The monomer–dimer gas on a two-dimensional net with coordination 2, 3 and 4

The infinite net has sites A to E in each cell (r₁,r₂). The bonds are A–B, A–C, A–D(0,−1), A–E(1,−1), B–C(−1,0), B–D, C–D, D–E and their translates, where a bare letter means cell 0. Dimers cover bonds, no two sharing a site, with activity z = 2. Bound the pressure p = lim (ln Z)/N per site.

Bounds are rounded outwards (lower ones down, upper ones up). Gaps and percentages come from the printed numbers.

By Heilmann–Lieb the matching polynomial's roots are real, with squares x ≤ 4(4 − 1) = 12. So p is the mean of g(x) = ½ ln(1 + 2x), whose derivatives alternate in sign. By Godsil, ⟨xᵏ⟩ counts closed walks of length 2k on the tree of self-avoiding paths.

From A or D, the paths of 1, 2, … steps number 4, 8, 18, 42, 88, and the closed walks of 2, 4, … steps 4, 4² + 2×2 + 3 + 1 = 24, 4³ + 2×4×8 + 2×2² + 3² + 1² + 18 = 164, then 1198 and 9118.
From B or C, the paths of 1, 2, … steps number 3, 8, 18, 36, 84, and the closed walks of 2, 4, … steps 3, 3² + 2×3 + 2 = 17, 3³ + 2×3×8 + 2×3² + 2² + 18 = 115, then 841 and 6423.
From E, the paths of 1, 2, … steps number 2, 6, 14, 30, 70, and the closed walks of 2, 4, … steps 2, 2² + 2×3 = 10, 2³ + 2×2×6 + 2×3² + 14 = 64, then 454 and 3404.
With one ring of 4 bonds per cell, the mean first departs from that on the tree of all non-reversing paths at k = 4: 908 − 8×1/5 = 4532/5.

For k = 0, 1, …, the moments mₖ = ⟨xᵏ⟩ begin 1, 16/5, 92/5, 622/5, 4532/5, 34486/5, 270038/5, 431626. The means of (12 − x)xᵏ begin 44/5, 20, 482/5, 2932/5, 19898/5, 143794/5.

A Gauss, Radau or Lobatto rule replaces the spectrum by a few weighted nodes with the same moments up to order K, fixing none, one or both ends of x's range as nodes. The others are the roots of a polynomial that is orthogonal under the weight which vanishes at those ends. The rule integrates a Hermite interpolant of g, whose remainder has one sign, so rules with a node at 0 give lower bounds and the others upper bounds.
K = 1: Lobatto gives (11/15) g(0) + (4/15) g(12), so p ≥ 0.429.
   Gauss gives g(16/5), so p ≤ 1.001.
K = 2: Radau gives (51/115) g(0) + (64/115) g(23/4), so p ≥ 0.702.
   Radau gives (484/535) g(25/11) + (51/535) g(12) ≈ 0.7748 + 0.1534, so p ≤ 0.929.
K = 3: Lobatto gives (467/1205) g(0) + 0.5779 g(241/50) + (62/1795) g(12) ≈ 0 + 0.6833 + 0.0556, so p ≥ 0.738.
   Gauss, from the roots of 34x² − 273x + 248, gives 0.6371 g(1.044) + 0.3629 g(6.985) ≈ 0.3592 + 0.4910, so p ≤ 0.851.
K = 4: Radau, from the roots of 124x² − 1274x + 2505, gives 0.28335 g(0) + 0.45510 g(2.6495) + 0.26155 g(7.625) ≈ 0 + 0.4188 + 0.3646, so p ≥ 0.783.
   Radau, from the roots of 934x² − 6734x + 5073, gives 0.5860 g(0.8547) + 0.4019 g(6.355) + 0.01208 g(12) ≈ 0.2920 + 0.5261 + 0.0194, so p ≤ 0.838.
K = 5: Lobatto, from the roots of 1691x² − 16016x + 27617, gives 0.2587 g(0) + 0.4377 g(2.267) + 0.2993 g(7.204) + 0.004266 g(12) ≈ 0 + 0.374 + 0.409 + 0.007, so p ≥ 0.790.
   Gauss, from the roots of 13x³ − 164x² + 507x − 222, gives 0.4649 g(0.5225) + 0.33814 g(4.077) + 0.19692 g(8.016) ≈ 0.1663 + 0.3744 + 0.2791, so p ≤ 0.820.
K = 6: Radau, from the roots of 273x³ − 4064x² + 17017x − 17187, gives 0.2065 g(0) + 0.3712 g(1.483) + 0.26877 g(5.1348) + 0.1535 g(8.269) ≈ 0 + 0.256 + 0.325 + 0.220, so p ≥ 0.801.
   Radau, from the roots of 42861x³ − 506150x² + 1422421x − 544233, gives 0.4350 g(0.4528) + 0.3341 g(3.630) + 0.2294 g(7.727) + 0.001484 g(12) ≈ 0.1402 + 0.3527 + 0.3212 + 0.0024, so p ≤ 0.817.

Gaps are relative to the last row's midpoint, p ≈ 0.808, and some odd K are skipped.
K | p ≥ | p ≤ | gap/p
6 | 0.801 | 0.817 | 2.0%
7 | 0.8029 | 0.8116 | 1.1%
8 | 0.8058 | 0.8107 | 0.61%
10 | 0.8073 | 0.8089 | 0.20%
12 | 0.80779 | 0.80831 | 0.064%
14 | 0.80794 | 0.80812 | 0.022%
16 | 0.807996 | 0.808058 | 0.0077%
These rules and 16 exact moments took 0.2 s. The Mayer series begins 16/5 − 92/5 + 2488/15 − 9064/5 ≈ −1662, with growing terms. At K = 8, knowing only x ≤ 24 gives p ≤ 0.8112, and having no ceiling p ≤ 0.8116, which multiply the gap by 1.1 and 1.2.

The covered share of the sites is ρ = ⟨zx/(1 + zx)⟩. Its derivatives in x alternate too, and the rules without the top node are Padé approximants. These are the first few.
ρ ≤ 16z/(5 + 16z) ≤ 0.8649
ρ ≥ 64z/(20 + 115z) = 0.5120
ρ ≤ (544z + 1240z²)/(170 + 1365z + 1240z²) ≤ 0.7695
ρ ≥ (1984z + 8976z²)/(620 + 6370z + 12525z²) ≥ 0.6283
ρ ≤ (208z + 1428z² + 1110z³)/(65 + 820z + 2535z² + 1110z³) ≤ 0.7242
K = 16 gives 0.69088 ≤ ρ ≤ 0.69137. The Bethe approximation, which ignores rings, gives p ≈ 0.80727, and that lies 0.090% of p below the lower bound.